Delsarte–Yudin and Cohn–Woo three-point bounds for 12 particles on the sphere S³ with the Coulomb repulsion 1/r

N = 12 classical particles lie on the unit sphere in ℝ⁴, and r is the chord between two. The energy E sums 1/r over all 66 pairs, and E₀ is its minimum.

Bounds are rounded outwards (lower ones down, upper ones up). The percentages that pairs and triples leave or close come from the printed bounds.

With t = x·y = 1 − r²/2, a pair has f(t) = 1/(2 − 2t)^(1/2). The zonal polynomials of S³ are P₁ = t, P₂ = (4t² − 1)/3, P₃ = 2t³ − t, P₄ = (16t⁴ − 12t² + 1)/5, … By the addition theorem, each structure factor S_k = 1 + (1/6) Σ_pairs P_k(t) is a sum of squares. For h = Σ c_k P_k,
E = 72 c₀ − 6 h(1) + Σ_pairs (f − h) + 6 Σ_(k≥1) c_k S_k,
so E₀ ≥ 72 c₀ − 6 h(1) if h ≤ f and c₁, c₂, … ≥ 0.

Where should h touch f? The uniform moments are ⟨t^j⟩ = 0, 1/4, 0, 1/8, … If S₁ to S_m vanished, a particle's 11 partners would have Σ t^j = 12⟨t^j⟩ − 1 = −1, 2, −1, 1/2, … up to j = m. Rule m, the Gauss or Radau quadrature for these sums, puts w partners at each root t of a polynomial. As f's derivatives are nonnegative, its Hermite interpolant there is an h ≤ f. Each has c_k ≥ 0, and proves E₀ ≥ 6 Σ w f. The last column is the rule's own 1 + Σ w P_(m+1)(t), which no real configuration can make negative. All entries are calculated from the unrounded t and w.
m | polynomial | t (w) | f(t) | lower bound | S_(m+1)
1 | 11t + 1 | −1/11 (11) | 0.6770 | 44.68 | −2.5
2 | (t + 1)(10t − 1) | −1 (1.91), 1/10 (9.09) | 0.5000, 0.7454 | 46.383 | −1.8
3 | 7t² + 3t − 1 | −0.649 (3.94), 0.220 (7.06) | 0.5507, 0.8007 | 46.9403 | 0.69
At m = 4 the rule needs w = −3.0 at t = −1. Rule 3 has S₅ = 2.9, S₆ = 0.81, S₇ = −0.27, S₈ = 1.2, S₉ = 1.2. Imposing S_k ≥ 0 up to k = 16 gives 46.9544.

For an explicit h of degree 3, round the nodes to −0.6, −0.6, 0.2, 0.2 (doubled where h is tangent). Calculated unrounded and shown to 6 decimals, f's divided differences are
order 0: 0.559017, 0.559017, 0.790569, 0.790569
order 1: 0.174693, 0.289441, 0.494106
order 2: 0.143435, 0.255832
order 3: 0.140496
h = 0.559017 + 0.174693(t + 0.6) + 0.143435(t + 0.6)² + 0.140496(t + 0.6)²(t − 0.2)
= 0.705353 + 0.363674t + 0.283931t² + 0.140496t³
= 0.776336 + 0.433922 P₁ + 0.212948 P₂ + 0.070248 P₃.
Here f − h = (t + 0.6)²(t − 0.2)² f⁽⁴⁾(ξ)/24 ≥ 0, h(1) = 1.49345 and E₀ ≥ 46.935.

Could real particles follow rule 3? Call its shells A, B. The polynomials ℓ_a = Σ ℓ_ak P_k that are 1 on shell a and 0 on the others are 0.2534 − 1.1508 P₁, 0.7466 + 1.1508 P₁. Sums of their products would be uniform averages, so a pair in shell c, at t, would carry 12 Σ ℓ_ak ℓ_bk P_k(t)/n_k − ℓ_a(1)δ_bc − ℓ_b(1)δ_ac triangles with the other sides a and b, where n_k = 1, 4 counts harmonics. The table uses the unrounded t and ℓ.
ab on c | Gram determinant | count
AA on A | −0.809 | −0.012
AB on A | 0.295 | 2.95
BB on A | 0.419 | 4.111
AA on B | 0.295 | 1.645
AB on B | 0.419 | 2.293
BB on B | 0.876 | 3.769
The count is negative for AA on A. About one particle, each of its B partners would see others at azimuthal cosines −0.733 (×2.293), 0.18 (×3.769), so (from the unrounded values) their structure factors on S² would start 0, 0, 0.3, 1.11, 3.02, 0.02, −0.16, first negative at k = 7.

For three distinct particles x, y, z let u = x·y, v = x·z, p = y·z − uv and q = (1 − u²)(1 − v²). The zonal polynomials of the azimuths about x become Q₀ = 1, Q₁ = p, Q₂ = (3p² − q)/2, Q₃ = (5p³ − 3pq)/2, Q₄ = (35p⁴ − 30p²q + 3q²)/8, Q₅ = (63p⁵ − 70p³q + 15pq²)/8, … Averaged over triples, M_k[i, j] = 10⟨u^i v^j Q_k⟩ + ⟨u^(i+j) (1 − u²)^k⟩ is positive semidefinite, by the same addition theorem, and the Gram determinant requires q ≥ p². A semidefinite program adds this up to total degree D, and interval arithmetic verifies its bound.
D | moments | nearest shells t (w) with w > 0.06, uncertified | lower bound | seconds
6 | 22 | −0.68 (3.4), −0.35 (0.8), 0.23 (6.8) | no gain | 0.1
8 | 40 | −0.67 (3.5), −0.31 (0.7), 0.23 (6.8) | 46.9560 | 0.5
10 | 66 | −0.69 (3.1), −0.46 (0.8), −0.08 (0.5), 0.23 (6.5), 0.39 (0.1) | 46.9658 | 0.3
12 | 101 | −0.76 (1.4), −0.61 (2), −0.33 (0.9), 0.14 (1), 0.25 (5.7) | 46.97331 | 1.8
14 | 146 | …, −0.64 (2), −0.37 (1.1), −0.07 (0.2), 0.23 (5.7), 0.29 (0.9) | 46.97389 | 13
16 | 203 | …, −0.5 (1.5), −0.28 (0.3), −0.01 (0.5), 0.23 (5.5), 0.3 (0.9) | 46.97546 | 23

The best of 1000 numerical descents has, numerically, the same distances around every particle. Its pairs lie at t = −0.746 (×12), −0.508 (×12), 0.016 (×6), 0.238 (×12), 0.254 (×24), where f = 0.5351, 0.5758, 0.7129, 0.8099, 0.8187 (at the unrounded t). Its verified energy gives 46.97546 ≤ E₀ ≤ 46.97730. Random positions average 56.023, so the correlation energy (the amount that the upper bound saves) is 9.046. Pairs alone leave 0.25% of the correlation energy. Triples close 0% of that at D = 6, 7.0% at D = 8, 49.8% at D = 10, 82.6% at D = 12, 85.1% at D = 14 and 92.0% at D = 16, leaving 0.020%.

At D = 12 the gain over pairs (uncertified) falls to 37% without M₁, 18% without M₂, 91% without M₃ and 20% without M₄. It stays above 95% without any one of q ≥ p², M₀ and M₅. These tests don't cover the other constraints. At D = 16, S₁ to S₇ are 0, 0.0013, 0.00086, 0.87, 2.6, 0.90, 0.17 in the relaxed optimum (where 0 means under 10⁻⁴) and 0, 0.0011, 0, 0.88, 2.5, 0.90, 0.19 in the trial. On the trial, the certificate's slack comes from M₄ (62%), penalized triangles (19%), M₂ (9%) and smaller terms (10%). No pair's slack can exceed the gap, so interval bounds on it show that a ground state has every r in [0.51, 0.64] or [0.78, 2].